The transverse-field Ising model on a rectified triangular prism, at Γ = 2

With Pauli matrices on 9 sites, H = C − Γ Σ Xᵢ and C = Σ J ZᵢZⱼ over 18 bonds:
J = 1 on the path 1–2–…–9, 1–3, 1–5, 1–6, 2–6, 2–7, 3–8, 4–8, 4–9, 5–9, 7–9
Bound the lowest energy E₀.

Bounds are rounded outwards (lower ones down, upper ones up), and the values g(b) are rounded down before they are summed. Errors come from the printed bounds.

C is least, −6, in 86 configurations, such as {1,4,7} down, which frustrates 2–3, 2–6, 3–8, 5–6, 5–9, 8–9. So −6 − 9×2 = −24 ≤ E₀ ≤ −18, the energy with every X = 1. Give each site half of its bonds' energy, of size at most ½Σ|J|. Xᵢ anticommutes with that, so E₀ ≥ −9×√(2² + 2²) ≥ −25.456. That ignores frustration. Sharing out only 0.35C, and bounding the rest by C's minimum, E₀ ≥ −0.65×6 − 9×√(2² + 0.7²) ≥ −22.971.

No off-diagonal element is positive, so E₀ ≥ min Hψ/ψ over configurations, for any ψ > 0 (Barta). Take ψ = r^(C/2) with r = 0.826. If flipping site i raises C by 2bᵢ, then Hψ/ψ = Σ g(bᵢ) with g(b) = −b/2 − 2×0.826ᵇ, which is at least −2.932 at b = 4, −2.365 at 2, −2 at 0, −1.932 at −2, −2.297 at −4. The worst configuration at each value of C:
C | configurations | down spins of the worst | Hψ/ψ
−6 | 86 | {1,4,7} | 3g(4) + 6g(0) ≥ −20.796
−2 | 192 | {1,2,4} | g(4) + 3g(2) + 2g(0) + 3g(−2) ≥ −19.823
2 | 150 | {1,4} | 2g(4) + 2g(0) + 4g(−2) + g(−4) ≥ −19.889
6 | 64 | {1,2} | 2g(2) + 2g(0) + 2g(−2) + 3g(−4) ≥ −19.485
10 | 18 | {1} | g(4) + 4g(−2) + 4g(−4) ≥ −19.848
18 | 2 | {} | 9g(−4) ≥ −20.673
So Barta's bound is E₀ ≥ −20.796.

The eigenvector certifies −19.75459 ≤ E₀ ≤ −19.75458. It has mean X ≈ 0.92, and weight ≈ 0.47 on the 86 minima of C. Optimized Barta and Rayleigh bounds, with sizes counted after symmetry, and errors from that upper end relative to the 1.75458 that it gains below −18:
  log ψ ∝ C (1 parameter): −20.785 (59%) and −19.727 (1.6%)
  a weight per bond (2 parameters): −20.785 (59%) and −19.732 (1.3%)
  + ZᵢZⱼ at distance 2 (6 parameters): −19.908 (8.7%) and −19.75397 (0.035%)
  + any function of each bᵢ (10 parameters): −19.788 (1.9%) and −19.75451 (<0.01%)
Minimizing ⟨H⟩ subject only to ⟨O†O⟩ ≥ 0 needs no enumeration. It gives −19.862 (6.1%; 20 moments) with O spanned by 1 and single Paulis, −19.862 (6.1%; 43 moments) with bond ZZ too and −19.7582 (0.21%; 265 moments, 0.3 s) with all bond strings.

The two simple lower bounds at other fields, each retuned, with wC shared out among the sites and the rest bounded by C's minimum:
Γ | w | anticommutation ≥ | r | Barta ≥ | E₀ ≤
0.25 | 0.05 | −8.13 | 0.55 | −7.57 | −7.15
1 | 0.2 | −14.50 | 0.735 | −12.88 | −11.86
3 | 0.55 | −31.46 | 0.87 | −29.16 | −28.25
10 | 1 | −91.79 | 0.9537 | −90.82 | −90.42